A moment hierarchy for spins 1 on a trivalent cage of 3 quadrilaterals and 6 pentagons

All 14 sites have spin s = 1. H = Σ J Sᵢ·Sⱼ over 21 bonds:
J = 1 on the path 1–2–…–14, 1–7, 1–13, 2–6, 3–14, 4–10, 5–9, 8–12, 11–14
It has 4,782,969 states and 12 site symmetries. Enclose its ground-state energy E₀.

Bounds, including those in the coupled state's steps, are rounded outwards (lower ones down, upper ones up). Gaps and percentages come from the printed bounds.

Luttinger–Tisza. As a matrix, J + diag(μ) ⪰ 0 for μ = 2.34 on {1,5,6,10,11,13}, 2.56 on {2,4,7,9,12,14} and 2.23 on {3,8}. Then H + ½Σ μSᵢ² is a sum of squares, and E₀ ≥ −½Σ μ s(s+1) = −½(6×2.34×2 + 6×2.56×2 + 2×2.23×2) ≥ −33.860. With s² instead, unentangled states have ⟨H⟩ ≥ −16.930.

Or split H into solvable pieces and their symmetry images, and add up the minima. S(A) sums the spins on the sites A:
  0.5 S₁·S(2,7,13) ≥ −0.5×1×(3 + 1) = −2 [6 images]
  0.5 S₂·S(1,3,6) ≥ −0.5×1×(3 + 1) = −2 [6 images]
  0.5 S₃·S(2,4,14) ≥ −0.5×1×(3 + 1) = −2; likewise S₈·S(7,9,12)
Pairs in several pieces get their full J: 2×0.5 = 1 on 1–2, 1–13, 2–3 (and pairs equivalent by symmetry). So E₀ ≥ −6×2 − 6×2 − 2×2 = −28. Luttinger–Tisza's optimum would make 0.5 S₂·S(1,3,6) ≈ −2.55, below its minimum.

From above, couple spins of sizes a and b to c (a ⊗ b → c), step by step. In a coupled state Sᵢ acts as gᵢS(A) (projection theorem), with g = 1 at first. Joining A to B adds the energy K times the product S(A)·S(B), where K = Σ J gᵢgⱼ over the bonds between them:
  Align S(1,6) to 2: g = 1/2.
  Align S(2,7) to 2: g = 1/2.
  Align S(5,8,10) to 3: g = 1/3.
  Align S(12,14) to 2: g = 1/2.
  S(1,6) with S(2,7), 2 ⊗ 2 → 1: product (2 − 6 − 6)/2 = −5, K = 4×1×(1/2)×(1/2) = 1, energy −5; g scales by 1/2 and 1/2.
  S(5,8,10) with S₉, 3 ⊗ 1 → 2: product (6 − 12 − 2)/2 = −4, K = 3×1×(1/3) = 1, energy −4; g scales by (12 − 4)/6 = 4/3 and −1/3.
  S₃ with S(5,8,9,10), 1 ⊗ 2 → 3: product (12 − 2 − 6)/2 = 2, K = 0, energy 0; g scales by (2 + 2)/12 = 1/3 and 2/3.
  S(3,5,8,9,10) with S₄, 3 ⊗ 1 → 2: product (6 − 12 − 2)/2 = −4, K = 1×(1/3) + 2×1×(8/27) = 25/27, energy −100/27; g scales by (12 − 4)/6 = 4/3 and −1/3.
  S(3,4,5,8,9,10) with S₁₃, 2 ⊗ 1 → 3: product (12 − 6 − 2)/2 = 2, K = 0, energy 0; g scales by (6 + 2)/12 = 2/3 and 1/3.
  S(1,2,6,7) with S(3,4,5,8,9,10,13), 1 ⊗ 3 → 2: product (6 − 2 − 12)/2 = −4, K = 1×(1/4)×(1/3) + 1×(1/4)×(8/27) + 2×1×(1/4)×(64/243) = 281/972, energy −281/243; g scales by (2 − 4)/6 = −1/3 and 4/3.
  S(1…10,13) with S₁₁, 2 ⊗ 1 → 3: product (12 − 6 − 2)/2 = 2, K = 1×(256/729) = 256/729, energy 512/729; g scales by (6 + 2)/12 = 2/3 and 1/3.
  S(1…11,13) with S(12,14), 3 ⊗ 2 → 1: product (2 − 12 − 6)/2 = −8, K = 1×(64/243)×(1/2) + 1×(512/2187)×(1/2) + 2×1×(1/3)×(1/2) + 2×1×(8/27)×(1/2) = 1921/2187, energy < −7.0269.
So E₀ ≤ −5 − 4 − 100/27 − 281/243 + 512/729 − 7.0269 < −20.184, with S = 1.

Matrix-product states of spin 0 keeping 10, 30, 100 and 300 multiplets (4 s) certify E₀ ≤ −22.437, −22.629, −22.646 and −22.646. From below, minimize ⟨H⟩ over moments that obey ⟨O†O⟩ ≥ 0 for O in a growing span of operators, and two commutator conditions that any ground state meets. Quadratics are Sᵢ·Sⱼ, Sᵢ×Sⱼ and the symmetric traceless tensors SᵢᵃSⱼᵇ (also with i = j). Gaps are relative to the best trial energy, −22.646:
  the identity and the 14 spins, which is Luttinger–Tisza with the best μ (14 moments, <0.1 s): E₀ ≥ −33.745, gap 49%
  + quadratics on the 21 bonds (112 moments, <0.1 s): E₀ ≥ −24.492, gap 8.2%
  + quadratics on 57 pairs within distance 2 (363 moments, 0.2 s): E₀ ≥ −24.285, gap 7.2%
  + quadratics on all 91 pairs (426 moments, 0.5 s): E₀ ≥ −23.827, gap 5.2%
  + ⟨[H, Sᵢ·Sⱼ×Sₖ]⟩ = 0 (426 moments, 0.4 s): E₀ ≥ −23.815, gap 5.2%
  + ⟨[O†, [H, O]]⟩ ≥ 0 (426 moments, 1 s): E₀ ≥ −23.637, gap 4.4%
  + Sᵢ(Sⱼ·Sₖ) and Sᵢ·Sⱼ×Sₖ on connected sites (1571 moments, 7 s): E₀ ≥ −23.241, gap 2.6%
So −1.6601 ≤ E₀/14 ≤ −1.6175. Entanglement gains at least −16.93 + 22.646 = 5.716, and the enclosure's width, 0.595, is 10% of that.

The quadratics gain 9.918 in reaching −23.827. That bound falls to −24.638 (8% of the gain lost) without Sᵢ·Sⱼ, falls to −28.696 (49% of the gain lost) without Sᵢ×Sⱼ and falls to −23.877 (under 1% of the gain lost) without the tensors.

Uncertified mean ⟨Sᵢ·Sⱼ⟩ in the last relaxation (trial state in brackets), for 69 of the 91 pairs:
  distance 1: −1.194 (−1.170) on 12 pairs like 1–2, −0.921 (−0.873) on 3 pairs like 1–13, −1.025 (−0.998) on 6 pairs like 2–3
  distance 2: 0.339 (0.349) on 12 pairs like 1–3, 0.819 (0.774) on 3 pairs like 1–6, 0.212 (0.170) on 12 pairs like 1–12, 0.274 (0.274) on 6 pairs like 2–4
  distance 3: −0.118 (−0.145) on 12 pairs like 1–4
  distance 4: 0.196 (0.161) on 3 pairs like 1–10
The pieces' gap of 24% arises as the trial state's unrounded correlations give 0.5 S₁·S(2,7,13) ≈ −1.61 against −2, 0.5 S₂·S(1,3,6) ≈ −1.67 against −2 and 0.5 S₃·S(2,4,14) ≈ −1.50 against −2.

With ⟨H⟩ at most the trial energy, quadratics and commutators certify that in any ground state ⟨Sᵢ·Sⱼ⟩, averaged over the 3 pairs like 1–13, is in [−1.37, −0.072], out of [−2, 1]. Likewise S(S+1) ≤ 5.8, so the total spin is at most 1.